24 spin-polarized electrons on Haldane's sphere at 2l = 30 with Coulomb repulsion in the n = 2 level

N = 24 spin-polarized electrons share the 31 orbitals of one Landau level on a sphere, a finite shell with l = 15. That is the value 2l = (5/4) N of the conjugate Laughlin ν = 4/5 state. With n_m the number of pairs of angular momentum 2l − m (m odd), and Haldane's pseudopotentials V_m as coefficients,
H = 0.4137 n₁ + 0.3735 n₃ + 0.3152 n₅ + 0.2527 n₇ + 0.2214 n₉ + 0.2016 n₁₁ + 0.1877 n₁₃ + 0.1776 n₁₅ + 0.1699 n₁₇ + 0.164 n₁₉ + 0.1596 n₂₁ + 0.1562 n₂₃ + 0.1538 n₂₅ + 0.1522 n₂₇ + 0.1513 n₂₉.
These are the rounded values for 1/r (in units of e²/εℓ) in the n = 2 Landau level, with r the chord in magnetic lengths ℓ and radius √13. There is no neutralizing background. Bound the ground-state energy E.

Bounds are rounded outwards (lower ones down, upper ones up), and the certificate's constant down. Gaps come from the printed numbers.

The 15 numbers n_m ≥ 0 sum to 276. Spread evenly over the pair states they give 70.814, the mean energy of all 2,629,575 states. The occupations 0111111111111000001111111111110 of the L_z orbitals give E ≤ 70.296. An unrestricted determinant (0.4 s) gives E ≤ 70.238. The best vector in 48,417 occupation states (39 s) gives E ≤ 70.173. Gaps to the best upper bound are given as shares of the 0.641 gained below that mean.

Minimizing ⟨H⟩ over mean n_m, under conditions that every state obeys, bounds E from below. The rank-k density multipole has the square G_k = 24 + 2 Σ R_k(m) n_m ≥ 0, where the 6j symbol in R_k(m) = 31(−1)^m{15 15 30−m; 15 15 k} makes it a polynomial in x = (30 − m)(31 − m)/480 − 1: R₁ = x, R₂ = (480 x² + x − 160)/319. The seven holes form h_m = n_m − (17/31) w_m ≥ 0 pairs in a channel of w_m states, so n₁ ≥ 1003/31, n₃ ≥ 935/31, n₅ ≥ 867/31 and so on.
With G₁ alone, the minimum 60.915 has n₉ ≈ 266.34 and n₁₁ = 396/41, where R₁ ≈ −0.038, −0.208 and G₁ = 0. Dually, with rounded multipliers, every V_m ≥ 0.2257 + 0.1159 R₁, and Σ R_k n_m ≥ −12, so E ≥ 276·0.2257 − 12·0.1159 ≥ 60.902.
With G₁ and G₂ alone, the minimum 67.811 has n₁ ≈ 27.27, n₇ ≈ 186.36 and n₂₉ ≈ 62.37, where R₂ ≈ 0.494, −0.467, 0.988 and G₁ = G₂ = 0. Dually, again with rounded multipliers, every V_m ≥ 0.2551 + 0.1606 R₁ + 0.0568 R₂, so E ≥ 276·0.2551 − 12·0.2174 ≥ 67.798.
With G₁, …, G₃ alone, the minimum 68.151 has n₁ ≈ 56.28, n₉ ≈ 162.57, n₂₃ ≈ 36.14 and n₂₅ ≈ 21.01, where R₃ ≈ 0.136, 0.051, −0.395, −0.652 and G₁ = G₂ = G₃ = 0.
With G₁, …, G₅ alone, the minimum 68.219 has n₁ ≈ 54.71, n₇ ≈ 18.93, n₉ ≈ 140.63, n₂₁ ≈ 7.14 and n₂₃ ≈ 54.58, where R₅ ≈ −0.378, 0.271, −0.053, 0.390, 0.151 and G₁ = G₂ = G₃ = G₅ = 0.
Each row gives the bound, and the multipole that its minimum violates most, both from unrounded n_m.
conditions | E ≥ | gap | worst multipole | time
G_k, k ≤ 1 | 60.915 | 1444% | G₂ = −251 | <1 ms
G_k, k ≤ 2 | 67.811 | 368% | G₇ = −219 | <1 ms
G_k, k ≤ 3 | 68.151 | 315% | G₆ = −153 | <1 ms
G_k, k ≤ 4 | 68.151 | 315% | G₆ = −153 | <1 ms
G_k, k ≤ 5 | 68.219 | 305% | G₆ = −163 | 1 ms
G_k, k ≤ 6 | 68.526 | 257% | G₇ = −157 | 1 ms
G_k, k ≤ 8 | 69.696 | 74% | G₁₁ = −94 | 2 ms
G_k, k ≤ 10 | 69.696 | 74% | G₁₁ = −94 | 3 ms
G_k, k ≤ 12 | 69.822 | 55% | G₁₃ = −57 | 4 ms
G_k, k ≤ 16 | 69.870 | 47% | G₁₇ = −35 | 6 ms
G_k, k ≤ 20 | 69.877 | 46% | G₂₅ = −6.5 | 20 ms
G_k, k ≤ 28 | 69.878 | 46% | all ≥ 0 | 20 ms
all G_k, holes | 70.036 | 21% | all ≥ 0 | 40 ms
Onsager's choice, subtracting the potential's own multipole expansion, gives 69.056 (gap 174%).

A rounded certificate for the full linear program subtracts
0.07819 G₁ + 0.0287 G₂ + 0.0032 G₃ + 0.00071 G₅ + 0.00097 G₂₀ + 0.00336 G₂₁ + 0.02845 h₃ + 0.02216 h₅ + 0.00057 h₁₁ + 0.00398 h₁₅ + 0.00123 h₁₇ + 0.00211 h₁₉ + 0.00055 h₂₁ + 0.00043 h₂₃
from H, leaving the constant −1.151323 and pair energies ≥ 0.257917. So E ≥ 276·0.257917 − 1.151323 ≥ 70.033. The best trial state's excess of 0.140 over that sits, by unrounded values, in G₂ (28%), h₅ (25%), G₂₁ (10%), G₃ (10%), h₃ (9%) and G₁ (5%), with the other 13% in smaller terms. The unrounded certificate, which isn't printed, proves the stronger 70.036.

For cubic O, O†O + OO† has no three-body part, so it constrains the n_m too. Its positivity for O = a†a†a† (T1: 41 blocks up to 5×5, 90 ms) leaves the bound as it is. Adding O = a†a†a (T2: 45 blocks up to 15×15, 0.3 s) gives 70.079 (gap 15%). In all, 70.079 ≤ E ≤ 70.173, with the lower bound from the run with T2, whose own certificate isn't printed.

The mean n_m for m ≤ 19 at each optimum, and the structure factor from all the unrounded n_m (uncertified):
m | x | spread evenly | linear program | + T1, T2 | best trial
1 | 0.81 | 35.02 | 33.21 | 33.37 | 33.33
3 | 0.58 | 32.65 | 30.16 | 30.16 | 30.58
5 | 0.35 | 30.27 | 27.97 | 27.97 | 29.55
7 | 0.15 | 27.90 | 28.81 | 32.38 | 30.17
9 | −0.04 | 25.52 | 36.24 | 28.20 | 27.54
11 | −0.21 | 23.15 | 21.39 | 24.24 | 23.83
13 | −0.36 | 20.77 | 19.52 | 20.52 | 20.78
15 | −0.50 | 18.40 | 17.00 | 17.45 | 17.98
17 | −0.62 | 16.03 | 14.81 | 14.81 | 15.38
19 | −0.73 | 13.65 | 12.61 | 12.63 | 13.08
G_k/24 for k = 1, …, 12, linear program: 0, 0, 0, 1.04, 0, 0.14, 0.01, 0.76, 0.15, 0.20, 0.06, 0.61.
+ T1, T2: 0.00, 0.02, 0.11, 0.78, 0.17, 0.13, 0.16, 0.34, 0.37, 0.28, 0.21, 0.22.
Best trial: 0.003, 0.06, 0.17, 0.58, 0.24, 0.19, 0.22, 0.28, 0.32, 0.27, 0.26, 0.27.

Adding ⟨H⟩ ≤ 70.173 and extremizing each quantity proves that every ground state has 32.35 ≤ ⟨n₁⟩ ≤ 35.54, 30.16 ≤ ⟨n₃⟩ ≤ 33.20, 4.22 ≤ ⟨G₄⟩ ≤ 20.69 and G₁ ≤ 1.19. As L(L + 1) = 240 G₁, its angular momentum is L ≤ 16, out of a possible 84.